Three lower bounds compared for a sextic potential on the line

A particle on the line has H = −d²/dx² + V with V = 9x⁶ + x⁴/4 − 9x² (ħ²/2m = 1). E₀ is its lowest energy. Bound E₀ by a solvable potential, by a factorization and by Temple's inequality.

Bounds are rounded outwards (lower ones down, upper ones up). Gaps, percentages and ratios of misses come from the rounded numbers as printed.

The ground state has no node, so work among even states. By symmetry all formulas are written for x > 0.

The harmonic potential V₀ = x² has levels eₙ = 4n + 1. Since
  V − V₀ + 4 = 9x⁶ + x⁴/4 − 10x² + 4 = 9x²(x² − 2/3)² + (49/4)(x² − 4/7)² ≥ 0
min–max gives E₀ ≥ 1 − 4 = −3.

For real W(x), integrating ‖ψ′ + Wψ‖² by parts gives H = A†A + U, with A = d/dx + W and U = V + W′ − W² (W(0) = 0 leaves no boundary term). As A†A ≥ 0, E₀ ≥ inf U, and a number lies under U if the difference can be written with no negative term. With W = ax³, U = (9 − a²)x⁶ + x⁴/4 + (3a − 9)x², and inf U is largest near a = 3.00. For W = 3x³,
  W′ = 9x² and W² = 9x⁶
  U = x⁴/4
  U = x⁴/4 ≥ 0
so E₀ ≥ 0.

Let E₁ be the next level in this sector. The harmonic potential V₀ = 9x² has levels eₙ = 3(4n + 1). Since
  V − V₀ + 29/3 = 9x⁶ + x⁴/4 − 18x² + 29/3 = (x² − 5/6)²(9x² + 33/4) + 7(x² − 3/4)² ≥ 0
min–max gives E₁ ≥ 15 − 29/3 = 16/3. If E₁ ≥ ρ, then (H − E₀)(H − ρ) ≥ 0, so a state of mean energy η < ρ and variance σ² gives Temple's bounds η − σ²/(ρ − η) ≤ E₀ ≤ η.

For ψ = φ = e^(−3x²/2), (H − 3)ψ = (9x⁶ + x⁴/4 − 18x²)φ. Averaging over the normalized φ², ⟨xⁿ⁺²⟩/⟨xⁿ⟩ = (n + 1)/6, so ⟨x²⟩ = 1/6, ⟨x⁴⟩ = 1/12, ⟨x⁶⟩ = 5/72, ⟨x⁸⟩ = 35/432, ⟨x¹⁰⟩ = 35/288 and ⟨x¹²⟩ = 385/1728. Then
  (ψ, (H − 3)ψ) = ⟨9x⁶ + x⁴/4 − 18x²⟩ = 5/8 + 1/48 − 3 = −113/48
  ‖(H − 3)ψ‖² = ⟨81x¹² + 9x¹⁰/2 − 5183x⁸/16 − 9x⁶ + 324x⁴⟩ = 1155/64 + 35/64 − 181405/6912 − 5/8 + 27 = 129419/6912
so η = 3 − 113/48 = 31/48 and σ² = 129419/6912 − (113/48)² = 11389/864. Thus E₀ ≥ 31/48 − (11389/864)/(16/3 − 31/48) > −2.17.

So 0.00 ≤ E₀ ≤ 0.65, a gap of 19% of the zero-point energy (3.42). Numerically (uncertified) E₀ ≈ 0.041. On the same scale the lower bounds −3.00, 0.00 and −2.17 miss it by 89%, 1.2% and 65%, and the upper by 18%. Here the factorization comes 2.211/0.041 ≈ 54 times closer than Temple's inequality.